Delsarte–Yudin and Cohn–Woo three-point bounds for 33 particles on the sphere S⁷ with the Coulomb repulsion 1/r

N = 33 classical particles lie on the unit sphere in ℝ⁸, and r is the chord between two. The energy E sums 1/r over all 528 pairs, and E₀ is its minimum.

Bounds are rounded outwards (lower ones down, upper ones up). The percentages that pairs and triples leave or close come from the printed bounds.

With t = x·y = 1 − r²/2, a pair has f(t) = 1/(2 − 2t)^(1/2). The zonal polynomials of S⁷ are P₁ = t, P₂ = (8t² − 1)/7, P₃ = (10t³ − 3t)/7, P₄ = (40t⁴ − 20t² + 1)/21, … By the addition theorem, each structure factor S_k = 1 + (2/33) Σ_pairs P_k(t) is a sum of squares. For h = Σ c_k P_k,
E = 544.5 c₀ − 16.5 h(1) + Σ_pairs (f − h) + 16.5 Σ_(k≥1) c_k S_k,
so E₀ ≥ 544.5 c₀ − 16.5 h(1) if h ≤ f and c₁, c₂, … ≥ 0.

Where should h touch f? The uniform moments are ⟨t^j⟩ = 0, 1/8, 0, 3/80, … If S₁ to S_m vanished, a particle's 32 partners would have Σ t^j = 33⟨t^j⟩ − 1 = −1, 25/8, −1, 19/80, … up to j = m. Rule m, the Gauss or Radau quadrature for these sums, puts w partners at each root t of a polynomial. As f's derivatives are nonnegative, its Hermite interpolant there is an h ≤ f. Each has c_k ≥ 0, and proves E₀ ≥ 16.5 Σ w f. The last column is the rule's own 1 + Σ w P_(m+1)(t), which no real configuration can make negative. All entries are calculated from the unrounded t and w.
m | polynomial | t (w) | f(t) | lower bound | S_(m+1)
1 | 32t + 1 | −1/32 (32) | 0.6963 | 367.6 | −3.5
2 | (t + 1)(248t − 17) | −1 (2.99), 0.069 (29.01) | 0.5000, 0.7327 | 375.37 | −2.8
3 | 192t² + 56t − 17 | −0.477 (10.47), 0.186 (21.53) | 0.5818, 0.7835 | 378.856 | 0.63
At m = 4 the rule needs w = −1.2 at t = −1. Rule 3 has S₅ = 2.0, S₆ = 1.2, S₇ = 0.41, S₈ = 0.99, S₉ = 1.2, and nothing negative up to k = 16, so by duality those degrees add nothing.

For an explicit h of degree 3, round the nodes to −0.5, −0.5, 0.2, 0.2 (doubled where h is tangent). Calculated unrounded and shown to 6 decimals, f's divided differences are
order 0: 0.57735, 0.57735, 0.790569, 0.790569
order 1: 0.19245, 0.304599, 0.494106
order 2: 0.160212, 0.270724
order 3: 0.157874
h = 0.57735 + 0.19245(t + 0.5) + 0.160212(t + 0.5)² + 0.157874(t + 0.5)²(t − 0.2)
= 0.705735 + 0.360556t + 0.286512t² + 0.157874t³
= 0.741549 + 0.407919 P₁ + 0.250698 P₂ + 0.110512 P₃.
Here f − h = (t + 0.5)²(t − 0.2)² f⁽⁴⁾(ξ)/24 ≥ 0, h(1) = 1.51068 and E₀ ≥ 378.84.

Could real particles follow rule 3? Call its shells A, B. The polynomials ℓ_a = Σ ℓ_ak P_k that are 1 on shell a and 0 on the others are 0.28 − 1.5089 P₁, 0.72 + 1.5089 P₁. Sums of their products would be uniform averages, so a pair in shell c, at t, would carry 33 Σ ℓ_ak ℓ_bk P_k(t)/n_k − ℓ_a(1)δ_bc − ℓ_b(1)δ_ac triangles with the other sides a and b, where n_k = 1, 8 counts harmonics. The table uses the unrounded t and ℓ.
ab on c | Gram determinant | count
AA on A | 0.099 | 0.563
AB on A | 0.595 | 8.905
BB on A | 0.671 | 12.628
AA on B | 0.595 | 4.329
AB on B | 0.671 | 6.139
BB on B | 0.909 | 14.394
The counts aren't all integers. About one particle, each of its B partners would see others at azimuthal cosines −0.53 (×6.139), 0.157 (×14.394), so (from the unrounded values) their structure factors on S⁶ would start 0, 0, 0.21, 0.96, 1.89, 0.91.

For three distinct particles x, y, z let u = x·y, v = x·z, p = y·z − uv and q = (1 − u²)(1 − v²). The zonal polynomials of the azimuths about x become Q₀ = 1, Q₁ = p, Q₂ = (7p² − q)/6, Q₃ = (3p³ − pq)/2, Q₄ = (33p⁴ − 18p²q + q²)/16, Q₅ = (143p⁵ − 110p³q + 15pq²)/48, … Averaged over triples, M_k[i, j] = 31⟨u^i v^j Q_k⟩ + ⟨u^(i+j) (1 − u²)^k⟩ is positive semidefinite, by the same addition theorem, and the Gram determinant requires q ≥ p². A semidefinite program adds this up to total degree D, and interval arithmetic verifies its bound.
D | moments | nearest shells t (w) with w > 0.06, uncertified | lower bound | seconds
6 | 22 | −0.48 (10.5), 0.19 (21.5) | no gain | 0.1
8 | 40 | −0.48 (10.5), 0.19 (21.5) | no gain | 0.4
10 | 66 | −0.48 (10.5), 0.19 (21.5) | no gain | 0.8
12 | 101 | −0.48 (10.5), 0.19 (21.5) | no gain | 1.7

The best of 1000 numerical descents has, numerically, 17 kinds of site, with t from −0.619 to 0.326. Its verified energy gives 378.856 ≤ E₀ ≤ 379.126. Random positions average 397.35, so the correlation energy (the amount that the upper bound saves) is 18.22. Pairs alone leave 1.5% of the correlation energy. Triples close 0% of that at D = 6, 0% at D = 8, 0% at D = 10 and 0% at D = 12, leaving 1.5%.